Making a bootstrap see the offset charge of a Cooper-pair box with Josephson energy −8 cos φ − 3 cos 4φ

An island has H = 4(n − g)² + V in units of e²/2C, with V = −8 cos φ − 3 cos 4φ and offset charge g = 0.2. The phase has period 2π, and n = −i d/dφ counts Cooper pairs, with no cut-off. Bound the ground energy E₀.

Bounds, including those on ε and the shift, are rounded outwards (lower ones down, upper ones up). Gaps and percentages come from the printed numbers.

The charging energy is 4n² − 1.6n + 0.16. With u = exp(iφ), n − g has the same commutators as n, so squares alone can't prove more than the ground energy at g = 0. But charges are integers, which makes P = n(n − 1) nonnegative.

The bound that ignores the offset is min ε, where ε is the local energy of any exp F at g = 0. Take
  F = 1.01 cos φ + 0.04 cos 4φ
  ∂F = −1.01 sin φ − 0.16 sin 4φ
  ε = −2.0914 − 3.96 cos φ + 2.0402 cos 2φ − 0.6464 cos 3φ − 0.44 cos 4φ + 0.6464 cos 5φ + 0.0512 cos 8φ
A sum of squares proves ε ≥ −4.89, so E₀ ≥ −4.89. On the charge states −1, 0, 1, 2,
  H = [5.76, −4, 0, 0; −4, 0.16, −4, 0; 0, −4, 2.56, −4; 0, 0, −4, 12.96],
and the vector (0.4, 1, 0.69, 0.16) gives E₀ ≤ −4.19.

Level L imposes ⟨O†O⟩ ≥ 0 on products of up to L of V's exponentials, or up to L − 1 and one charge, and ⟨O†PO⟩ ≥ 0 on products of up to L − 1. The duals are checked exactly. The gap is the distance to the best upper bound, relative to the shift E₀(g) − E₀(0) ≈ 0.00693.

L | free moments | lower bound without P | with P | gap | seconds
1 | 10 | −5.5804 | −5.5804 | 170 | 0.02
2 | 32 | −4.4072 | −4.4072 | 1.1 | 0.05
3 | 56 | −4.406477 | −4.399571 | 0.0036 | 0.2
4 | 80 | −4.406476166 | −4.399545729 | 1.7×10⁻⁶ | 0.8

A trial state with |n| ≤ 30 gives E₀ ≤ −4.399545717. At g = 0, the last bound without P and a similar trial state put E₀(0) in [−4.406476166, −4.406476165], so the shift lies in [0.006930436, 0.006930449].

kept at level 3 (selected cases) | lower bound | part of the full gain
no P | −4.406477 | 0%
only ⟨P⟩ ≥ 0 | −4.406477 | 0%
⟨O†PO⟩ with up to one exponential | −4.406477 | 0%
everything | −4.399571 | 100%

The last optimum without P has ⟨n⟩ = g and ⟨n(n − 1)⟩ = 0.30, so ⟨P⟩ ≥ 0 by itself doesn't exclude it.

As the offset varies:

g | E₀, from level 3 and a trial state
0.1 | [−4.4045691, −4.4045655]
0.3 | [−4.393368, −4.393304]
0.4 | [−4.388266, −4.388226]
0.5 | [−4.386305, −4.386279]